Bounds on BLiH⁷⁺ (line with spacings R and 3R/2, R = 0.8 bohr) carried over from other molecules

Two electrons move in the continuum around fixed nuclei: H, B and Li lie on a line in that order, with spacings R and 3R/2, where R = 0.8. In atomic units Ĥ = h₁ + h₂ + 1/r₁₂, with h = −∇²/2 − 1/r_H − 5/r_B − 3/r_Li. Energies omit the nuclear repulsion, 5/0.8 + 15/1.2 + 3/2 = 20.25. The point group is C∞v, of whose rotations about the z axis only multiples of 45° are used to sort the states. How well do certified results for other charges and sizes bound the energy E of its lowest singlet and triplet, with no new integral?

Bounds are rounded outwards (lower ones down, upper ones up), with L/κ and its weighted sum rounded down and the cost of missing charge up. Percentages come from the printed numbers.

Let another molecule have the certified lower bound L, and fit on some of these centres when enlarged κ times. Scaling gives κT − ΣZ/r + 1/r₁₂ ≥ L/κ with its charges Z, where T is the kinetic energy. From a library of solved molecules of comparable charge and size, a linear program picks some, with weights w that use no more repulsion than Ĥ has (Σw ≤ 1), and leave a share t = 1 − Σwκ ≥ 0 of T. If charges totalling z are missing once w is rounded down, they and tT are bounded like a hydrogenic atom, which costs z²/t for singlets and 5z²/(8t) for triplets. Then E is at least Σ wL/κ less that cost. Each row names a molecule, its charges and the centres that it is put on, and κ is the first two centres' distance here over that in the molecule (rounded up if irrational).

singlets of diatomics | L | κ | Z at H | Z at B | Z at Li | L/κ | w
LiHe³⁺ (3, 2) on B, H | −10.109 | 0.8/1.5 = 8/15 | 2 | 3 | 0 | −18.955 | 0.259
BeLi⁵⁺ (4, 3) on B, Li | −18.705 | 1.2/1.25 = 0.96 | 0 | 4 | 3 | −19.485 | 0.348
NC¹¹⁺ (7, 6) on B, Li | −56.939 | 1.2/1 = 1.2 | 0 | 7 | 6 | −47.450 | 0.232
N₂¹²⁺ (7, 7) on B, Li | −65.942 | 1.2/0.8 = 1.5 | 0 | 7 | 7 | −43.962 | 0.08
OC¹²⁺ (8, 6) on B, H | −84.816 | 0.8/0.5 = 1.6 | 6 | 8 | 0 | −53.010 | 0.08
weighted sum |  | 9362/9375 | 0.998 | 4.993 | 2.996 | −30.4563 | 0.999

With z = 0.002 + 0.007 + 0.004 and t = 13/9375, E ≥ −30.4563 − 0.1219 = −30.5782.

singlets of up to three centres | L | κ | Z at H | Z at B | Z at Li | L/κ | w
BeLiH⁶⁺ (1, 4, 3) on H, B, Li | −19.694 | 0.8/1 = 0.8 | 1 | 4 | 3 | −24.618 | 1
weighted sum |  | 0.8 | 1 | 4 | 3 | −24.6180 | 1

With z = 1 and t = 0.2, E ≥ −24.6180 − 5.0000 = −29.6180. From above, the library's best singlet trial function for this shape, that of BeHeH⁵⁺ (1, 4, 2) on H, B, Li, with κ = 0.8, has T ≤ 13.642, 1/r₁₂ ≤ 2.187 and Σ1/r ≥ 2.013 at H, 7.365 at B and 1.342 at Li, so E ≤ 13.642/0.8² + (2.187 − 2.013 − 5·7.365 − 3·1.342)/0.8 ≤ −29.530.

triplets of diatomics | L | κ | Z at H | Z at B | Z at Li | L/κ | w
LiHe³⁺ (3, 2) on B, H | −9.062 | 0.8/1.5 = 8/15 | 2 | 3 | 0 | −16.992 | 0.15
BLi⁶⁺ (5, 3) on B, Li | −21.731 | 1.2/1.5 = 0.8 | 0 | 5 | 3 | −27.164 | 17/48
B₂⁸⁺ (5, 5) on B, Li | −34.001 | 1.2/1 = 1.2 | 0 | 5 | 5 | −28.335 | 13/48
CB⁹⁺ (6, 5) on B, H | −46.157 | 0.8/0.6 = 4/3 | 5 | 6 | 0 | −34.618 | 5/36
N₂¹²⁺ (7, 7) on B, Li | −65.329 | 1.2/0.8 = 1.5 | 0 | 7 | 7 | −43.553 | 1/12
weighted sum |  | 674/675 | 179/180 | 599/120 | 3 | −28.2810 | 359/360

With z = 1/180 + 1/120 and t = 1/675, E ≥ −28.2810 − 0.0814 = −28.3624.

triplets of up to three centres | L | κ | Z at H | Z at B | Z at Li | L/κ | w
BeLiH⁶⁺ (1, 4, 3) on H, B, Li | −17.923 | 0.8/1 = 0.8 | 1 | 4 | 3 | −22.404 | 0.575
CHeH⁷⁺ (1, 6, 2) on H, B, Li | −27.916 | 0.8/0.8 = 1 | 1 | 6 | 2 | −27.916 | 0.175
BeLiHe⁷⁺ (2, 4, 3) on H, B, Li | −21.056 | 0.8/0.8 = 1 | 2 | 4 | 3 | −21.056 | 0.125
NeBe¹²⁺ (10, 4) on B, Li | −82.506 | 1.2/0.5 = 2.4 | 0 | 10 | 4 | −34.378 | 0.075
OB¹¹⁺ (8, 5) on B, Li | −56.676 | 1.2/1 = 1.2 | 0 | 8 | 5 | −47.230 | 0.05
weighted sum |  | 1 | 1 | 5 | 3 | −25.3395 | 1

No charge is missing, so E ≥ −25.3395. From above, the library's best triplet trial function for this shape, that of LiHeH⁴⁺ (1, 3, 2) on H, B, Li, with κ = 0.64, has T ≤ 6.645, 1/r₁₂ ≤ 0.556 and Σ1/r ≥ 1.169 at H, 3.581 at B and 2.525 at Li, so E ≤ 6.645/0.64² + (0.556 − 1.169 − 5·3.581 − 3·2.525)/0.64 ≤ −24.547.

Solving this system directly shows the losses. In brackets is each bound's distance from the direct upper bound, relative to the ionization energy (the ion's ground energy, from a separate trial function, less this level's upper bound: −16.256 + 29.552 = 13.296 for ¹Σ⁺, −16.256 + 24.636 = 8.380 for ³Σ⁺):

spin | direct enclosure | direct, without electron repulsion | carried lower bounds | carried upper bound
singlet | [−29.5525016, −29.5524849] | −32.528 (22%) | −30.5782 (7.7%), −29.6180 (0.49%) | −29.530 (0.17%)
triplet | [−24.636364, −24.636255] | −25.562 (11%) | −28.3624 (44%), −25.3395 (8.4%) | −24.547 (1.1%)

The carried bounds alone put the triplet at least 4.1905 above the singlet.